Two-photon Rabi model with a Kerr term: which of two sectors lies lower

A doublet (σz = ±1, σ₊ = σ₋† = |↑⟩⟨↓|) couples to an untruncated oscillator a. In units of a's quantum,
H = a†a + 0.25σz + 0.25a†²a² + 0.6(a² + a†²)(σ₊ + σ₋).
E₁ is the lowest energy among the states that H connects to |0,↓⟩ (no quanta), and E₂ the same for |0,↑⟩. Enclose E₂ − E₁.

Bounds are rounded outwards (lower ones down, upper ones up), and pivots are rounded down. Gaps come from the printed numbers.

First sector. a²σ₊ annihilates |0,↓⟩, and a†²σ₊ and a†²σ₋ alternately generate |0,↓⟩, |2,↑⟩, |4,↓⟩, |6,↑⟩, |8,↓⟩, …. In this chain d(n) = ⟨n|H|n⟩ and β(n) = ⟨n−1|H|n⟩², counting sites from 0.
|4j,↓⟩: d(2j) = 4j − 0.25 + 0.25(4j)(4j−1) = 4j² + 3j − 0.25, β(2j) = 0.36(4j)(4j−1).
|4j+2,↑⟩: d(2j+1) = (4j+2) + 0.25 + 0.25(4j+2)(4j+1) = 4j² + 7j + 2.75, β(2j+1) = 0.36(4j+2)(4j+1).
Thus d = −0.25, 2.75, 6.75, 13.75, 21.75, 32.75, 44.75, 59.75, … and β = 0, 0.72, 4.32, 10.8, 20.16, 32.4, 47.52, 65.52, ….

Second sector. a²σ₋ annihilates |0,↑⟩, and a†²σ₋ and a†²σ₊ alternately generate |0,↑⟩, |2,↓⟩, |4,↑⟩, |6,↓⟩, |8,↑⟩, ….
|4j,↑⟩: d(2j) = 4j + 0.25 + 0.25(4j)(4j−1) = 4j² + 3j + 0.25, β(2j) = 0.36(4j)(4j−1).
|4j+2,↓⟩: d(2j+1) = (4j+2) − 0.25 + 0.25(4j+2)(4j+1) = 4j² + 7j + 2.25, β(2j+1) = 0.36(4j+2)(4j+1).
Thus d = 0.25, 2.25, 7.25, 13.25, 22.25, 32.25, 45.25, 59.25, … and β = 0, 0.72, 4.32, 10.8, 20.16, 32.4, 47.52, 65.52, ….

In the first sector, ψ = (50, −16, 5, −1) has Σψ² = 2782 and Σdψ² = −625 + 704 + 168.75 + 13.75 = 261.5, and the links subtract 2(800√0.72 + 80√4.32 + 5√10.8) ≥ 1723, so ⟨H⟩ ≤ (261.5 − 1723)/2782 ≤ −0.525. For any weight q > 0, a link can lower the energy by at most qψ(n)² + (β/q)ψ(n−1)², by a completed square. So H ≥ diag R, with R(n) = d(n) − q(n) − β(n+1)/q(n+1) and q(0) = 0. In the second sector, q(2j) = 2(4j) and q(2j+1) = 2(4j+2) give
R(2j) = 4j² + 3j + 0.25 − 2(4j) − 0.18(4j+1) = 4j² − 5.72j + 0.07,
R(2j+1) = 4j² + 7j + 2.25 − 2(4j+2) − 0.18(4j+3) = 4j² − 1.72j − 2.29.
Beyond site 3, R(n) ≥ R(4) = 4.63 ≥ x = −0.163, so there the pivots of H − x, eliminated inwards by p(n) = d(n) − x − β(n+1)/p(n+1), are at least q(n). From q(4) = 16, rounding down:
p(3): 13.413 − 20.16/16 → 12.153
p(2): 7.413 − 10.8/12.153 → 6.524
p(1): 2.413 − 4.32/6.524 → 1.75
p(0): 0.413 − 0.72/1.75 → 0.001
All are positive, so E₂ ≥ −0.163 > −0.525 ≥ E₁.

Conversely, for E₂, ψ = (50, −24, 8, −2) has Σψ² = 3144 and Σdψ² = 625 + 1296 + 464 + 53 = 2438, and the links subtract 2(1200√0.72 + 192√4.32 + 16√10.8) ≥ 2939.7, so ⟨H⟩ ≤ (2438 − 2939.7)/3144 ≤ −0.159. For E₁, q(2j) = 2(4j) and q(2j+1) = 2(4j+2) give
R(2j) = 4j² + 3j − 0.25 − 2(4j) − 0.18(4j+1) = 4j² − 5.72j − 0.43,
R(2j+1) = 4j² + 7j + 2.75 − 2(4j+2) − 0.18(4j+3) = 4j² − 1.72j − 1.79.
Beyond site 3, R(n) ≥ R(4) = 4.13 ≥ x = −0.528, and from q(4) = 16:
p(3): 14.278 − 20.16/16 → 13.018
p(2): 7.278 − 10.8/13.018 → 6.448
p(1): 3.278 − 4.32/6.448 → 2.608
p(0): 0.278 − 0.72/2.608 → 0.001
Hence 0.362 ≤ E₂ − E₁ ≤ −0.159 + 0.528 = 0.369.

With more digits, and the two gaps' sum relative to the splitting of about 0.365:
last site kept | E₁ | E₂ | both gaps/splitting | decided | time
1 | [−2.15, −0.47] | [−1.65, −0.06] | 9.0 | no | 7 ms
2 | [−0.5270, −0.5191] | [−0.162, −0.147] | 0.063 | yes | 7 ms
3 | [−0.52628, −0.52555] | [−0.1616, −0.1600] | 0.0064 | yes | 6 ms
4 | [−0.526097, −0.526053] | [−0.161202, −0.161109] | 3.8e-4 | yes | 7 ms
5 | [−0.5260802, −0.5260785] | [−0.1611682, −0.1611643] | 1.5e-5 | yes | 8 ms
So 0.3649103 ≤ E₂ − E₁ ≤ 0.3649159 from the last row, against 0.5 without the coupling. The last row's upper states have ⟨a†a⟩ ≈ 0.232 and ⟨σz⟩ ≈ −0.809, against ⟨a†a⟩ ≈ 0.456 and ⟨σz⟩ ≈ 0.625 (uncertified).

With the couplings scaled by λ:
λ | E₂ − E₁
0.25 | [0.492, 0.493]
0.5 | [0.468, 0.469]
0.75 | [0.427, 0.428]
1 | [0.364, 0.365]
1.25 | [0.279, 0.280]
1.5 | [0.178, 0.179]
2 | [0.0194, 0.0195]